Temple's inequality for a Hulthén potential with exponential terms

(a) A particle in three dimensions has H = −∇² + V with V = −6/(e^r − 1) + 6e^(−r) (ħ²/2m = 1). E₀ is its lowest energy. Enclose E₀ from the mean and variance of H in simple states, with a proved bound on the next level.
(b) As in (a), with V = −16/(e^r − 1) + 6e^(−r).

Bounds are rounded outwards (lower ones down, upper ones up), and energy variances are rounded up. Gaps and percentages come from the rounded numbers as printed.

(a) The ground state has no node, so work among s states. On u = rψ, with u(0) = 0, H acts as −u″ + Vu. Put z = 1 − e^(−r) ∈ (0, 1), so that z′ = 1 − z and V = −6/z + 12 − 6z.

Let E₁ be the bottom of the rest of the spectrum in this sector. The Hulthén potential V₀ = −6/z has levels eₙ = −(6 + (n + 1)²)²/(2n + 2)² while (n + 1)² < 6, and a continuum from −6. Since
  V − V₀ − 6 = 6 − 6z = 6(1 − z) ≥ 0
min–max gives E₁ ≥ −25/4 + 6 = −1/4.

If E₁ ≥ ρ, then (H − E₀)(H − ρ) ≥ 0, so a state of mean energy η < ρ and variance σ² gives Temple's bounds η − σ²/(ρ − η) ≤ E₀ ≤ η. Take ρ = −1/4.

For u = φ = z e^(−7r/3), (H − 8/9)u = (−1/(3z) − 6z)φ. Averaging over the normalized φ², ⟨zⁿ⁺¹⟩/⟨zⁿ⟩ = 3(n + 3)/(3n + 23), so ⟨1/z²⟩ = 170/9, ⟨1/z⟩ = 10/3, ⟨z⟩ = 9/23 and ⟨z²⟩ = 54/299. Then
  (u, (H − 8/9)u) = ⟨−1/(3z) − 6z⟩ = −10/9 − 54/23 = −716/207
  ‖(H − 8/9)u‖² = ⟨1/(9z²) + 4 + 36z²⟩ = 170/81 + 4 + 1944/299 = 305170/24219
so η = 8/9 − 716/207 = −532/207 and σ² = 305170/24219 − (716/207)² < 0.637. Thus E₀ ≥ −532/207 − 0.637/(−1/4 + 532/207) > −2.845.

For u = (1 − 2z/5)φ with φ = z e^(−2r), (H + 3)u = (−1/(5z) + 14/5 − 28z/5 + 12z²/5)φ. Averaging over the normalized φ², ⟨zⁿ⁺¹⟩/⟨zⁿ⟩ = (n + 3)/(n + 7), so ⟨1/z²⟩ = 15, ⟨1/z⟩ = 3, ⟨z⟩ = 3/7, ⟨z²⟩ = 3/14, ⟨z³⟩ = 5/42 and ⟨z⁴⟩ = 1/14. Then
  ‖u‖² = ⟨1 − 4z/5 + 4z²/25⟩ = 1 − 12/35 + 6/175 = 121/175
  (u, (H + 3)u) = ⟨−1/(5z) + 72/25 − 168z/25 + 116z²/25 − 24z³/25⟩ = −3/5 + 72/25 − 72/25 + 174/175 − 4/35 = 7/25
  ‖(H + 3)u‖² = ⟨1/(25z²) − 28/(25z) + 252/25 − 808z/25 + 224z²/5 − 672z³/25 + 144z⁴/25⟩ = 3/5 − 84/25 + 252/25 − 2424/175 + 48/5 − 16/5 + 72/175 = 7/25
so η = −3 + (7/25)/(121/175) = −314/121 and σ² = (7/25)/(121/175) − (49/121)² < 0.241. Thus E₀ ≥ −314/121 − 0.241/(−1/4 + 314/121) > −2.698.

So −2.698 ≤ E₀ ≤ −2.595, a gap of 3.9% of the binding energy. Numerically (uncertified) E₀ ≈ −2.6152. On the same scale the lower bounds −2.845 and −2.698 miss it by 8.8% and 3.2%, and the upper bounds −2.570 and −2.595 by 1.7% and 0.77%. By Eckart's inequality the last state has a squared overlap of at least (ρ − η)/(ρ − E₀) ≥ (1135/484)/(−1/4 + 2.698) ≥ 0.957 with the true one.

(b) Put z = 1 − e^(−r) ∈ (0, 1), so that z′ = 1 − z and V = −16/z + 22 − 6z.

The Hulthén potential V₀ = −17/z has levels eₙ = −(17 + (n + 1)²)²/(2n + 2)² while (n + 1)² < 17, and a continuum from −17. Since
  z(V − V₀ − 17) = 1 + 5z − 6z² = (1 − z)(1 + 6z) ≥ 0
min–max gives E₁ ≥ −441/16 + 17 = −169/16.

Take ρ = −169/16.

For u = (1 − z/2)φ with φ = z e^(−7r), (H + 51)u = (3z² − 2z)φ. Averaging over the normalized φ², ⟨zⁿ⁺¹⟩/⟨zⁿ⟩ = (n + 3)/(n + 17), so ⟨z⟩ = 3/17, ⟨z²⟩ = 2/51, ⟨z³⟩ = 10/969 and ⟨z⁴⟩ = 1/323. Then
  ‖u‖² = ⟨1 − z + z²/4⟩ = 1 − 3/17 + 1/102 = 5/6
  (u, (H + 51)u) = ⟨−2z + 4z² − 3z³/2⟩ = −6/17 + 8/51 − 5/323 = −205/969
  ‖(H + 51)u‖² = ⟨4z² − 12z³ + 9z⁴⟩ = 8/51 − 40/323 + 9/323 = 59/969
so η = −51 + (−205/969)/(5/6) = −16555/323 and σ² = (59/969)/(5/6) − (82/323)² < 0.00862. Thus E₀ ≥ −16555/323 − 0.00862/(−169/16 + 16555/323) > −51.254082.

So −51.254082 ≤ E₀ ≤ −51.253869, a gap of 0.00042% of the binding energy. Numerically (uncertified) E₀ ≈ −51.2539650. On the same scale the lower bound misses it by 0.00023%, and the upper by 0.00019%. With the numerical E₁ ≈ −6.157 for ρ, this state would give about −51.2540611 (uncertified).